Landau levels with both Rashba and Dresselhaus coupling

An electron in the continuum plane has H = ½π² + (σ_xπ_y − σ_yπ_x) + ½(σ_xπ_x − σ_yπ_y) − 0.2σ_z, with π = p + (−y, x) for a field B = 2, Pauli matrices σ and ħ = m = e = 1. With n the Landau index, the parity (−1)ⁿσ_z is conserved. Enclose E, the second Landau level of parity −1.

Bounds, including intermediate ones, are rounded outwards (lower ones down, upper ones up). Relative gaps and percentages come from the printed numbers.

The state (n, σ_z) has energy 2(n + ½) − 0.2σ_z. The Rashba term joins (n, ↑) to (n + 1, ↓), with the squared element 2·2·1²(n + 1) = 4(n + 1). The Dresselhaus term joins (n, ↓) to (n + 1, ↑), with (n + 1). The sector is a chain with energies aᵢ and bonds bᵢ from i to i + 1:
i | n, spin | aᵢ | bᵢ²
0 | 0, ↓ | 1.2 | 1
1 | 1, ↑ | 2.8 | 8
2 | 2, ↓ | 5.2 | 3
3 | 3, ↑ | 6.8 | 16
4 | 4, ↓ | 9.2 | 5
5 | 5, ↑ | 10.8 | 24
6 | 6, ↓ | 13.2 | 7
7 | 7, ↑ | 14.8 | 32
8 | 8, ↓ | 17.2 | 9
9 | 9, ↑ | 18.8 | 40

Cutting the chain gives upper bounds. For lower bounds, Cauchy–Schwarz trades each bond b of the tail for shifts −w and −b²/w of its two sites. If the tail then stays above ε, there are at most as many levels below ε as negative pivots dᵢ = aᵢ − ε − bᵢ²/dᵢ₊₁.

Keep 4 sites, with w alternating between 2.4 and 0.77 from b₃ on. Site 4 becomes 9.2 − 0.77 − 16/2.4 ≥ 1.763, and site 5 becomes 10.8 − 2.4 − 5/0.77 ≥ 1.906. Every two sites these rise by 0.67 and 1.4. At ε = 1.665:
  d₃ = 5.135 − 2.4 ≈ 2.735
  d₂ = 3.535 − 3/2.735 ≈ 2.43811
  d₁ = 1.135 − 8/2.43811 ≈ −2.14623
  d₀ = −0.465 + 1/2.14623 ≈ 0.00093
With one negative pivot, E ≥ 1.665. The plain cut at ε = 1.763 has
  d₃ = 5.037
  d₂ = 3.437 − 3/5.037 ≈ 2.8414
  d₁ = 1.037 − 8/2.8414 ≈ −1.7785
  d₀ = −0.563 + 1/1.7785 ≈ −0.00073
With two negative pivots, E ≤ 1.763.

Keep 8 sites, with w alternating between 2.2 and 0.61 from b₇ on. Site 8 becomes 17.2 − 0.61 − 32/2.2 ≥ 2.044545, and site 9 becomes 18.8 − 2.2 − 9/0.61 ≥ 1.845901. Every two sites these rise by 0.36 and 0.72. At ε = 1.669133:
  d₇ = 13.130867 − 2.2 ≈ 10.930867
  d₆ = 11.530867 − 7/10.930867 ≈ 10.89047864
  d₅ = 9.130867 − 24/10.89047864 ≈ 6.92710711
  d₄ = 7.530867 − 5/6.92710711 ≈ 6.809064966
  d₃ = 5.130867 − 16/6.809064966 ≈ 2.78105831
  d₂ = 3.530867 − 3/2.78105831 ≈ 2.45214097
  d₁ = 1.130867 − 8/2.45214097 ≈ −2.13158818
  d₀ = −0.469133 + 1/2.13158818 ≈ 0.00000077
With one negative pivot, E ≥ 1.669133. The plain cut at ε = 1.669186 has
  d₇ = 13.130814
  d₆ = 11.530814 − 7/13.130814 ≈ 10.9977168
  d₅ = 9.130814 − 24/10.9977168 ≈ 6.94854286
  d₄ = 7.530814 − 5/6.94854286 ≈ 6.81123867
  d₃ = 5.130814 − 16/6.81123867 ≈ 2.78175522
  d₂ = 3.530814 − 3/2.78175522 ≈ 2.45235822
  d₁ = 1.130814 − 8/2.45235822 ≈ −2.13135216
  d₀ = −0.469186 + 1/2.13135216 ≈ −0.00000028
With two negative pivots, E ≤ 1.669186.

In exact arithmetic, with gaps relative to the cyclotron energy 2:
sites | first w | lower | upper | relative gap | seconds
2 | 3.3 | 1.3 | 3.3 | 1.0 | 0.03
3 | 1.2 | 1.64 | 1.88 | 0.12 | 0.03
4 | 2.4 | 1.665 | 1.763 | 0.049 | 0.03
5 | 0.75 | 1.668 | 1.684 | 0.0080 | 0.04
6 | 2.3 | 1.6688 | 1.6731 | 0.0022 | 0.04
8 | 2.2 | 1.669133 | 1.669186 | 2.7e-5 | 0.04
10 | 2.2 | 1.66913508 | 1.66913541 | 1.7e-7 | 0.03
12 | 2.1 | 1.6691351013 | 1.6691351025 | 6.0e-10 | 0.04

The eigenstate's weights on sites 0 to 7 are about 0.5986, 0.1317, 0.1753, 0.0680, 0.0234, 0.0024, 4.9e-4 and 2.9e-5 (uncertified). They give ⟨σ_z⟩ ≈ −0.596. Second-order perturbation theory from site 1 gives 2.8 + 1/1.6 − 8/2.4 ≈ 0.092, which is below the best lower bound by 79% of 2.

The first three levels of each parity:
parity | level | lower | upper
+1 | 1 | −0.48013 | −0.48012
+1 | 2 | 1.79625 | 1.79626
+1 | 3 | 4.26389 | 4.26390
−1 | 1 | 0.10194 | 0.10195
−1 | 2 | 1.66913 | 1.66914
−1 | 3 | 3.38939 | 3.38940
The ground level has parity +1, and the first gap lies between 0.58206 and 0.58208, against 0.4 without spin–orbit coupling.